Γ₈⊗t₂ Jahn–Teller model: seventh level of a sector

An electronic quartet is coupled to three degenerate vibrations aᵢ through Hermitian 4×4 matrices with ΓᵢΓₖ + ΓₖΓᵢ = 2δᵢₖ. Their number of quanta, N = Σaᵢ†aᵢ, has no cut-off, and in units of one quantum
H = N + 0.6ΣᵢΓᵢ(aᵢ + aᵢ†).
Enclose the seventh-lowest eigenvalue E among the states that H connects to a state with no quanta.

Bounds are rounded outwards (lower ones down, upper ones up). Gaps come from the printed numbers.

With A = ΣΓᵢaᵢ, anticommutation gives AA† + A†A = 2N + 3. So repeated A† generates a chain from N = 0, along which A†A takes the values 0, 3, 2, 5, 4, …. In this chain d(n) = ⟨n|H|n⟩ and β(n) = ⟨n−1|H|n⟩², counting sites from 0.
d(2j) = 2j, β(2j) = 0.36(2j).
d(2j+1) = 2j + 1, β(2j+1) = 0.36(2j+3).
Thus d = 0, 1, 2, 3, 4, 5, 6, 7, … and β = 0, 1.08, 0.72, 1.8, 1.44, 2.52, 2.16, 3.24, ….

For any weight q > 0, a link can lower the energy by at most qψ(n)² + (β/q)ψ(n−1)², by a completed square. So H ≥ diag R, with R(n) = d(n) − q(n) − β(n+1)/q(n+1) and q(0) = 0. For the tail, q(2j) = 0.3(2j) and q(2j+1) = 0.3(2j+3) give
R(2j) = 2j − 0.3(2j) − 1.2 = 1.4j − 1.2,
R(2j+1) = 2j + 1 − 0.3(2j+3) − 1.2 = 1.4j − 1.1.
Beyond site 13, R(n) ≥ R(14) = 8.6 ≥ x = 5.67, so there the pivots of H − x, eliminated inwards by p(n) = d(n) − x − β(n+1)/p(n+1), are at least q(n). From q(14) = 4.2, rounding down:
p(13): 7.33 − 5.04/4.2 → 6.13
p(12): 6.33 − 5.4/6.13 → 5.449
p(11): 5.33 − 4.32/5.449 → 4.537
p(10): 4.33 − 4.68/4.537 → 3.298
p(9): 3.33 − 3.6/3.298 → 2.238
p(8): 2.33 − 3.96/2.238 → 0.56
p(7): 1.33 − 2.88/0.56 → −3.813
p(6): 0.33 + 3.24/3.813 → 1.179
p(5): −0.67 − 2.16/1.179 → −2.503
p(4): −1.67 + 2.52/2.503 → −0.664
p(3): −2.67 + 1.44/0.664 → −0.502
p(2): −3.67 + 1.8/0.502 → −0.085
p(1): −4.67 + 0.72/0.085 → 3.8
p(0): −5.67 − 1.08/3.8 → −5.955
With six negative pivots, Sylvester's law of inertia allows at most six levels below x, so E ≥ 5.67.

Cutting the chain after site 13 can only raise each level (Ritz). At x = 5.672, rounding up:
p(13): 7.328 → 7.328
p(12): 6.328 − 5.4/7.328 → 5.592
p(11): 5.328 − 4.32/5.592 → 4.556
p(10): 4.328 − 4.68/4.556 → 3.301
p(9): 3.328 − 3.6/3.301 → 2.238
p(8): 2.328 − 3.96/2.238 → 0.559
p(7): 1.328 − 2.88/0.559 → −3.824
p(6): 0.328 + 3.24/3.824 → 1.176
p(5): −0.672 − 2.16/1.176 → −2.508
p(4): −1.672 + 2.52/2.508 → −0.667
p(3): −2.672 + 1.44/0.667 → −0.513
p(2): −3.672 + 1.8/0.513 → −0.163
p(1): −4.672 + 0.72/0.163 → −0.254
p(0): −5.672 + 1.08/0.254 → −1.42
Seven are negative, so E < 5.672.

Likewise, with more digits and enough sites to converge, for levels 1 to 8:
level | uncoupled | lower | upper
1 | 0 | −0.7546 | −0.7545
2 | 1 | 0.6507 | 0.6508
3 | 2 | 1.7168 | 1.7169
4 | 3 | 2.5417 | 2.5418
5 | 4 | 3.7276 | 3.7277
6 | 5 | 4.5747 | 4.5748
7 | 6 | 5.6713 | 5.6714
8 | 7 | 6.6363 | 6.6364
Levels 3 and 4 stay at least 0.824 apart.

Levels 6 to 8 have the mean spacing D ≈ 1.03. Each row is a separate certificate, whose pivots keep more digits than the worked ones.
last site kept | lower (pivots) | upper (chain cut there) | gap/D | time
6 | 3.10 (tail) | 7.39 | 4.2 | 4 ms
7 | 4.40 (tail) | 6.53 | 2.1 | 4 ms
9 | 5.64 | 5.84 | 0.19 | 3 ms
12 | 5.6705 | 5.6729 | 0.0023 | 3 ms
14 | 5.671386 | 5.671413 | 2.6e-5 | 4 ms
17 | 5.6713986309 | 5.6713986386 | 7.5e-9 | 4 ms
(tail): set by the least R further out.

The uncertified eigenvector's largest weights are 24% on site 8, 19% on site 9 and 19% on site 4, with ⟨N⟩ ≈ 6.76.